12 repelling beads joined by 15 springs

Classical beads a to l move in a plane. Each of the springs ab, af, ak, bc, cd, ci, de, ef, eg, gh, gl, hi, ij, jk, kl has the energy r²/2, and each of the 66 pairs of beads adds −ln r, r being their distance. Springs can cross. Enclose the lowest energy E₀.

Bounds are rounded outwards (lower ones down, upper ones up), the best c down, and energies in other dimensions up. Unless stated otherwise, gaps come from the printed bounds, and shares of the gap are rounded so that they add up.

For any w > 0, −ln r ≥ m(w) − wr²/2 with m = (1 + ln w)/2, and equality at w = 1/r². Giving each pair a weight w leaves Σ m(w) plus a quadratic form in the positions, with the matrix Ω = L − L(w), where L is the springs' graph Laplacian and L(w) that of the weights. So Ω ⪰ 0 proves E₀ ≥ Σ m(w).

Equal weights. The degrees are 3, 2, 3, 2, 3, 2, 3, 2, 3, 2, 3, 2, and det(λ − L) = λ(λ − 1)²(λ − 3)²(λ − 4)(λ² − 6λ + 4)(λ² − 6λ + 7)². Its lowest nonzero root, 0.76393, must cover the eigenvalue 12w of L(w), so w = 0.06366 (rounded down) and E₀ ≥ −57.89.

Paths. There are 15, 24, 21, 6 pairs at graph distances D = 1, 2, 3, 4. Try w = c/D². By Cauchy–Schwarz a pair's r² is at most D times the sum of r² along a shortest path, so it loads each spring there by c/D, shared equally among such paths. The loads, divided by c, are
ak ci eg: 1 + 4/2 + 5/3 + 2/4 = 5.1667
ab af bc cd de ef gh gl hi ij jk kl: 1 + 3/2 + 4/3 + (3/2)/4 = 4.2083
Loads up to 1 keep Ω ⪰ 0, so c ≈ 0.1935. The unrounded c gives m ≈ −0.3211, −1.0143, −1.4197, −1.7074 and E₀ ≥ −69.22. Testing Ω directly allows c = 0.3121, for −53.46.

Free weights. E is convex in the Gram matrix of the beads, so its minimum in 11 dimensions is easy to find, and its unrounded distances give the best w, here rounded down.
pairs | D | r | w | m | r in 2D
ab af bc cd de ef gh gl hi ij jk kl | 1 | 1.995 | 0.251 | −0.1912 | 1.22–2.25
ak ci eg | 1 | 2.467 | 0.164 | −0.4039 | 2.58–2.88
ac ae ce gi gk ik | 2 | 3.205 | 0.0973 | −0.6650 | 1.60–3.63
aj al bi bk ch cj dg di eh el fg fk | 2 | 3.751 | 0.071 | −0.8225 | 2.93–4.67
bd bf df hj hl jl | 2 | 3.104 | 0.103 | −0.6365 | 1.66–3.54
ad be cf gj hk il | 3 | 3.732 | 0.0718 | −0.8169 | 1.85–4.60
ag ai cg ck ei ek | 3 | 4.044 | 0.0611 | −0.8976 | 1.31–4.76
bh bl dj dl fh fj | 3 | 5.135 | 0.0379 | −1.1364 | 2.76–6.29
bj dh fl | 3 | 4.091 | 0.0597 | −0.9092 | 4.40–4.50
ah bg cl dk ej fi | 4 | 4.901 | 0.0416 | −1.0898 | 2.66–5.79
Ω has the diagonal 1.762, 0.901, 1.762, 0.901, 1.762, 0.901, 1.762, 0.901, 1.762, 0.901, 1.762, 0.901, and exact elimination finds only the positive pivots 1.76, 0.583, 0.897, 0.478, 0.852, 0.151, 0.503, 0.399, 0.009, 0.009, 0.009. So E₀ ≥ −47.56. Weights of 14 digits (0.02 s) give −47.51, and with the best of 150 descents in 2D,
−47.51 ≤ E₀ ≤ −42.80.

Relative to the spring energy, which the virial theorem fixes at 33, the gap is 46% with equal weights, 80% with paths, 32% with the best c and 14% with free weights. The relaxed optimum spans 3 dimensions (numerically), with Σx² = 34.2, 19.9, 19.9 along its principal axes. The trial has Σx² = 46.4, 29.0. Of the gap, from unrounded values, 3.4% is the quadratic form Ω, and the tangents lose 96.6%, led by the rows of ag (16.1%), ad (14.1%) and ac (13.3%). The best energies found in 1D (−20.48) and in 3D (−47.50) obey the same bound.